Free energy of the Blume–Capel model on the pyrochlore lattice

The infinite pyrochlore lattice has sites A, B, C and D in each cell (x,y,z). The bonds are A–B, A–B(−1,0,0), A–C, A–C(0,−1,0), A–D, A–D(0,0,−1), B–C, B–C(1,−1,0), B–D, B–D(1,0,−1), C–D, C–D(0,1,−1) and their translates, where a bare letter means cell 0. Each site has a spin σ = +1, 0 or −1. The Boltzmann weight has a factor (8/7)^(σᵢσⱼ) for each bond and (3/2)^(σᵢ²) for each site. Z sums these weights on a box of N sites with free boundaries. Bound p = lim (ln Z)/N, which is −βf per site.

Bounds are rounded outwards (lower ones down, upper ones up). Gaps and percentages come from the printed numbers.

Give the states +, 0, − independent probabilities (3/8, 1/4, 3/8) on every site. By Gibbs–Bogoliubov, p is at least any state's entropy plus its mean log weight, here 1.0822 + (3/4) ln(3/2), so p ≥ 1.3862.

Order the sites by z, then y, then x, then letter, and write the weight as a product of one factor W per site, which depends on that site and on a few earlier ones, its shield. Summing over the last site turns its W into a number R(shield), and so on backwards, so each site multiplies Z by between min R and max R. Moving a positive factor from some sites in one W to their translates in another leaves p unchanged, and can make R more even. Each site is numbered 0, and its shield 1, 2, … is the first k of its list.
A: B(−1,0,0), C(0,−1,0), D(0,0,−1), D(0,1,−1), C(1,−1,0), D(1,0,−1), D(1,1,−1), D(−1,0,0)
B: A, C(1,−1,0), D(1,0,−1), D(0,1,−1), D(1,1,−1), C(2,−1,0), D(2,0,−1), D(1,−1,0)
C: B, A, D(0,1,−1), D(0,2,−1), D(−1,2,−1), D(1,1,−1), C(−1,0,0), D(−1,1,−1)
D: C, B, A, D(−1,0,0), D(1,−1,0), D(0,−1,0), D(1,1,−1), D(2,−1,0)
Shield states are listed up to reversing all spins.

With nothing moved, only the sites that interact with site 0 matter.
A: W = (8/7)^(σ₀σ₁ + σ₀σ₂ + σ₀σ₃) · (3/2)^(σ₀²), so R(+++) = 2.239 + 1 + 1.005 = 4.244, R(++0) = R(+0+) = R(0++) = 1.9592 + 1 + 1.1484 ≈ 4.108, R(+0−) = R(+−0) = R(0+−) = R(000) = 2×1.500 + 1 = 4.000, and otherwise R = 4.027.
B: W = (8/7)^(σ₀σ₁ + σ₀σ₂ + σ₀σ₃) · (3/2)^(σ₀²), so R(+++) = 2.239 + 1 + 1.005 = 4.244, R(++0) = R(+0+) = R(0++) = 1.9592 + 1 + 1.1484 ≈ 4.108, R(+0−) = R(+−0) = R(0+−) = R(000) = 2×1.500 + 1 = 4.000, and otherwise R = 4.027.
C: W = (8/7)^(σ₀σ₁ + σ₀σ₂ + σ₀σ₃) · (3/2)^(σ₀²), so R(+++) = 2.239 + 1 + 1.005 = 4.244, R(++0) = R(+0+) = R(0++) = 1.9592 + 1 + 1.1484 ≈ 4.108, R(+0−) = R(+−0) = R(0+−) = R(000) = 2×1.500 + 1 = 4.000, and otherwise R = 4.027.
D: W = (8/7)^(σ₀σ₁ + σ₀σ₂ + σ₀σ₃) · (3/2)^(σ₀²), so R(+++) = 2.239 + 1 + 1.005 = 4.244, R(++0) = R(+0+) = R(0++) = 1.9592 + 1 + 1.1484 ≈ 4.108, R(+0−) = R(+−0) = R(0+−) = R(000) = 2×1.500 + 1 = 4.000, and otherwise R = 4.027.
Hence, rounding outwards, 4.000 × 4.000 × 4.000 × 4.000 ≤ e^(4p) ≤ 4.244 × 4.244 × 4.244 × 4.244, and 1.386 ≤ p ≤ 1.446.

At k = 3, move factors from 1,2 of A to 0,2 of B; 2,3 of A to 0,3 of C; 2,3 of D to 0,1 of B; 1,2 of D to 0,1 of C and 1,3 of D to 0,2 of C.
A: W = (8/7)^(σ₀σ₁ + σ₀σ₂ + σ₀σ₃) · (3/2)^(σ₀²) · (52/53)^(σ₁σ₂) · (83/84)^(σ₂σ₃), so R(+++) = 4.114, R(++0) = 4.030, R(++−) = 1.702 + 0.993 + 1.303 = 3.998, R(+0+) = 4.108, R(+00) = R(0+0) = R(00+) = 4.027, R(+0−) = R(000) = 4.000, R(+−+) = 1.768 + 1.032 + 1.354 = 4.154, R(+−0) = 4.077, R(+−−) = 4.055, R(0++) = 4.059, R(0+−) = 4.048.
B: W = (8/7)^(σ₀σ₁ + σ₀σ₂ + σ₀σ₃) · (3/2)^(σ₀²) · (53/52)^(σ₀σ₂) · (65/64)^(σ₀σ₁), so R(+++) = 2.318 + 1 + 0.971 = 4.289, R(++0) = 4.137, R(++−) = 4.042, R(+0+) = 4.121, R(+00) = 4.033, R(+0−) = 4.000, R(+−+) = 4.025, R(+−0) = 4.000, R(+−−) = 4.028, R(0++) = 4.124, R(0+0) = 4.035, R(0+−) = 4.001, R(00+) = 4.027, R(000) = 2×1.500 + 1 = 4.000.
C: W = (8/7)^(σ₀σ₁ + σ₀σ₂ + σ₀σ₃) · (3/2)^(σ₀²) · (84/83)^(σ₀σ₃) · (65/64)^(σ₀σ₁ + σ₀σ₂), so R(+++) = 2.337 + 1 + 0.963 = 4.300, R(++0) = 4.134, R(++−) = 4.035, R(+0+) = R(0++) = 4.131, R(+00) = R(0+0) = 4.033, R(+0−) = R(0+−) = 4.000, R(+−+) = R(+−−) = R(00+) = 4.032, R(+−0) = R(000) = 2×1.500 + 1 = 4.000.
D: W = (8/7)^(σ₀σ₁ + σ₀σ₂ + σ₀σ₃) · (3/2)^(σ₀²) · (64/65)^(σ₁σ₂ + σ₁σ₃ + σ₂σ₃), so R(+++) = 2.137 + 0.955 + 0.959 = 4.051, R(++0) = R(+0+) = R(0++) = 1.9290 + 0.9846 + 1.1308 ≈ 4.044, R(++−) = R(+−+) = R(+−−) = 1.741 + 1.016 + 1.333 = 4.090, R(+00) = R(0+0) = R(00+) = 1.714 + 1 + 1.313 = 4.027, R(+0−) = R(+−0) = R(0+−) = 2×1.52344 + 1.01563 ≈ 4.063, R(000) = 2×1.500 + 1 = 4.000.
Hence, rounding outwards, 3.998 × 4.000 × 4.000 × 4.000 ≤ e^(4p) ≤ 4.154 × 4.289 × 4.301 × 4.090, and 1.386 ≤ p ≤ 1.437.

Next, arbitrary moved factors are optimized for each side separately, the lower one by a local search. The upper bound is then the Markov entropy decomposition, which replaces the entropy per site by that of a site given its shield. Gaps are relative to Δ = p − 1.3689, the gain over uniformly random states, which is 0.0348 at the midpoint of the best bounds.
k | shield states | p ≥ | p ≤ | gap/Δ | time
3 | 56 | 1.395 | 1.414 | 55% | 0.2 s
4 | 164 | 1.398 | 1.410 | 34% | 0.2 s
5 | 488 | 1.3994 | 1.4081 | 25% | 0.5 s
6 | 1,460 | 1.4025 | 1.4049 | 6.9% | 1 s
7 | 4,376 | 1.4029 | 1.4044 | 4.3% | 4 s
8 | 13,124 | 1.40330 | 1.40406 | 2.2% | 25 s

The Bethe approximation, 1.4014, lies 5.5% of Δ below the best lower bound. At k = 5, the upper bound is 1.446 with nothing moved, 1.4317 with one-site factors, 1.4082 with pairs and 1.4081 with triples, as with all factors.

The local distribution that attains the k = 8 upper bound has, uncertified, ⟨σᵢσⱼ⟩ = 0.098 and ⟨σᵢ²⟩ = 0.760, against 0 and 0.750 in the product state. With the weight (3/2)^(σᵢ²) changed to w^(σᵢ²), the bounds on p are these.
w | product state ≥ | k = 5 ≥ | k = 5 ≤
8/7 | 1.189 | 1.2008 | 1.2081
5/4 | 1.252 | 1.2646 | 1.2724
4/3 | 1.299 | 1.3116 | 1.3197
3/2 | 1.386 | 1.3994 | 1.4081
5/3 | 1.466 | 1.4801 | 1.4894
2 | 1.609 | 1.624 | 1.635
3 | 1.945 | 1.963 | 1.976